Relaxation rate of a facilitated spin chain with a softened constraint

In equilibrium the sites of an infinite chain independently hold 0 or 1, with probabilities 1/2 and 1/2. Site i is redrawn at rate 1 if at least one of the sets {i − 1} and {i + 2} holds only 1's, and at rate 1/20 otherwise. Bound the generator's gap Δ.

All bounds are rounded outwards (lower ones down, upper ones up). The percentage width comes from the printed bounds, as does the percentage after “at least”, which is rounded down.

Minus the generator is H = Σhᵢ, where hᵢ = g(1 − average over site i), and the rate g depends on the context, which is written with a dot for that site. Comparison with independent sites gives Δ ≥ 1/20.

On 2 free sites (in parentheses) between fixed ones, the nonzero blocks of H are
0(00,01,10,11)00: [[2,−1,−1,0], [−1,2,0,−1], [−1,0,21,−20], [0,−1,−20,21]]/40, characteristic polynomial x(20x − 1)(800x² − 880x + 61), eigenvalues 0, 1/20, (22 − √362)/40, (22 + √362)/40
0(00,01,10,11)01: [[21,−20,−1,0], [−20,21,0,−1], [−1,0,21,−20], [0,−1,−20,21]]/40, eigenvalues 0, 1/20, 1, 21/20
0(00,01,10,11)10 (and 2 more with this spectrum): [[21,−1,−20,0], [−1,21,0,−20], [−20,0,40,−20], [0,−20,−20,40]]/40, characteristic polynomial x(x − 1)(40x² − 82x + 23), eigenvalues 0, (41 − √761)/40, 1, (41 + √761)/40
0(00,01,10,11)11 (and 2 more with this spectrum): [[2,−1,−1,0], [−1,2,0,−1], [−1,0,2,−1], [0,−1,−1,2]]/2, eigenvalues 0, 1 (×2), 2

On 3 free sites, the slowest blocks of H are
0(000,001,010,011,100,101,110,111)00: [[3,−1,−1,0,−1,0,0,0], [−1,22,0,−1,0,−20,0,0], [−1,0,22,−20,0,0,−1,0], [0,−1,−20,41,0,0,0,−20], [−1,0,0,0,22,−1,−20,0], [0,−20,0,0,−1,41,0,−20], [0,0,−1,0,−20,0,41,−20], [0,0,0,−20,0,−20,−20,60]]/40, characteristic polynomial x(1600x² − 2520x + 521)²(1600x³ − 5040x² + 3407x − 252), eigenvalues 0, 0.0842, (63 − √1885)/80 (×2), 0.841, (63 + √1885)/80 (×2), …
0(000,001,010,011,100,101,110,111)01 (and 2 more with this spectrum): [[22,−20,−1,0,−1,0,0,0], [−20,41,0,−1,0,−20,0,0], [−1,0,22,−20,0,0,−1,0], [0,−1,−20,41,0,0,0,−20], [−1,0,0,0,41,−20,−20,0], [0,−20,0,0,−20,60,0,−20], [0,0,−1,0,−20,0,41,−20], [0,0,0,−20,0,−20,−20,60]]/40, characteristic polynomial x(x − 1)(20x − 21)(40x² − 82x + 23)(800x³ − 3280x² + 3461x − 582), eigenvalues 0, 0.207, (41 − √761)/40, 1, 21/20, …

A short certificate, checked exactly, is M = 0.2{h₁,h₂} + 0.42{h₂,h₃} + 0.38{h₃,h₄} + 0.63{h₁,h₃} + 0.37{h₂,h₄} + {h₁,h₄} + ΣᵢΣ_P aᵢ(P) g(P) Pᵢ ≥ 0, where h = Σg(P) P, with one projector P for each context:
context | g | a₁, a₂, a₃, a₄ | g − Σa
0·00 | 1/20 | 0.12, 0, −0.2, 0.05 | 0.08
0·01 | 1 | 0.41, 0.22, 0.21, 0.08 | 0.08
0·10 | 1/20 | 0.4, −2.2, 1.5, 0.27 | 0.08
0·11 | 1 | 0.35, 0.3, 0.25, 0.02 | 0.08
1·00 | 1 | 0, 0.3, 0.42, 0.2 | 0.08
1·01 | 1 | 0.2, 0, 0.6, 0.12 | 0.08
1·10 | 1 | −0.15, 0.6, 0.25, 0.22 | 0.08
1·11 | 1 | 0.2, −0.3, 0.8, 0.22 | 0.08
The anticommutators have total weight 1 at each distance up to 3, as in H², and farther terms commute and have products ≥ 0. So the translates of M add up to at most H² − 0.08H, and Δ ≥ 0.08.

Upper bounds. A test function Σₓe^(ikx)uₓ gives Δ ≤ f/S, its Dirichlet form over its variance, per site. Below, [w] is 1 where the string w occurs and 0 elsewhere. For u = [000000] at k = 0, f sums probability × rate × |change|² over one direction of each move that contributes: 00000(1→0)00000 1/2048 × 1/40 × 36; 00000(1→0)00001 1/2048 × 1/40 × 25; 00000(1→0)0001 1/1024 × 1/40 × 16; 00000(1→0)001 1/512 × 1/40 × 9; 00000(1→0)01 1/256 × 1/2 × 4; 00000(1→0)10 1/256 × 1/40 × 1; 00000(1→0)11 1/256 × 1/2 × 1; 10000(1→0)00000 1/2048 × 1/40 × 25; 10000(1→0)00001 1/2048 × 1/40 × 16; 10000(1→0)0001 1/1024 × 1/40 × 9; 10000(1→0)001 1/512 × 1/40 × 4; 10000(1→0)01 1/256 × 1/2 × 1; 1000(1→0)00000 1/1024 × 1/40 × 16; 1000(1→0)00001 1/1024 × 1/40 × 9; 1000(1→0)0001 1/512 × 1/40 × 4; 1000(1→0)001 1/256 × 1/40 × 1; 100(1→0)00000 1/512 × 1/40 × 9; 100(1→0)00001 1/512 × 1/40 × 4; 100(1→0)0001 1/256 × 1/40 × 1; 10(1→0)00000 1/256 × 1/40 × 4; 10(1→0)00001 1/256 × 1/40 × 1; 1(1→0)00000 1/128 × 1/2 × 1. S is the Fourier sum of the covariances at all distances. The best few distinct bounds from each length of string, with k the best multiple of π/2 or π/3 for each u:
u | mean | covariance at distance 0, 1, … | k | S | f | Δ ≤
[0] | 1/2 | 1/4 | 0 | 1/4 | 61/320 | 61/80
[00] | 1/4 | 3/16, 1/16 | 0 | 5/16 | 29/128 | 29/40
[10] | 1/4 | 3/16, −1/16 | π | 5/16 | 221/640 | 221/200
[000] | 1/8 | 7/64, 3/64, 1/64 | 0 | 15/64 | 87/640 | 29/50
[100] | 1/8 | 7/64, −1/64, −1/64 | π/3 | 7/64 | 25/256 | 25/28
[0000] | 1/16 | 15/256, 7/256, 3/256, 1/256 | 0 | 37/256 | 37/512 | 1/2
[00000] | 1/32 | 31/1024, 15/1024, 7/1024, 3/1024, … | 0 | 83/1024 | 393/10240 | 393/830
[000000] | 1/64 | 63/4096, 31/4096, 15/4096, 7/4096, … | 0 | 177/4096 | 833/40960 | 0.471
Optimizing u on 2, 3, 7, 9 sites (2, 4, 64, 256 parameters, 0.4 s) gives Δ ≤ 0.695, 0.551, 0.341, 0.328 at k = 0.

Lower bounds. Let εₘ be the least nonzero level of m consecutive terms with the worst fixed boundary. Terms more than 2 apart commute, so their products are ≥ 0, and ‖h‖ ≤ 1. Squaring the block and adding its translates, as Knabe did, then gives Δ ≥ (mεₘ − 2²)/(m − 2), which no length below makes positive. More flexibly, a semidefinite program makes Σᵢⱼhᵢhⱼ/(m − |i − j|) − γΣhᵢ/m + Y⊗1 − 1⊗Y ≥ 0 on the block, where Y acts on the excited states of m − 1 terms, within each class of strings that they connect. Over all translates Y cancels and only distant products are missing, so H² ≥ γH and Δ ≥ γ.
m | largest matrix | εₘ ≥ | that boundary | unknowns in Y | γ | seconds
3 | 8 | 0.0841 | 0…00 | 48 | fails (≈ −0.036) | 0.02
4 | 16 | 0.1021 | 0…00 | 224 | 0.146 | 0.06
5 | 32 | 0.1211 | 0…00 | 960 | 0.208 | 0.5
6 | 64 | 0.1376 | 0…00 | 3968 | 0.250 | 10
7 | 128 | 0.1494 | 0…00 | – | not run | 0.05
8 | 256 | 0.1544 | 0…00 | – | not run | 0.2

What mattered at m = 5. Each version of that inequality is limited by a worst block state (uncertified), whose products at distance 0, 1, … add up to about the best γ, in units of its energy. With Y = 0 it has 53, 2, 42, <1, 3% of its energy on successive terms, whereas Y forces equal shares.
version | % of its energy in the leading contexts | products by distance | γ
Y = 0 | 0·11: 32, 0·01: 24, 0·00: 11, 0·10: 7, the rest: 26 | 0.826, −0.043, −0.864, 0.019, 0.033 | none
no products beyond distance 2 | 0·00: 41, 0·01: 28, 1·00: 13, 0·11: 6, the rest: 12 | 0.5884, −0.1646, −0.3536 | 0.0702
full | 0·00: 85, 0·01: 8, 1·00: 4, 0·11: 1, the rest: 2 | 0.191, −0.016, −0.066, 0.054, 0.046 | 0.208

So 0.250 ≤ Δ ≤ 0.328, a width of 24% of the upper bound. The level ε₈ ≤ 0.1545, with 1, 2, 3, 7, 13, 21, 27, 26% of its energy on successive terms, lies at least 38% below Δ: the ends put it inside the bulk gap.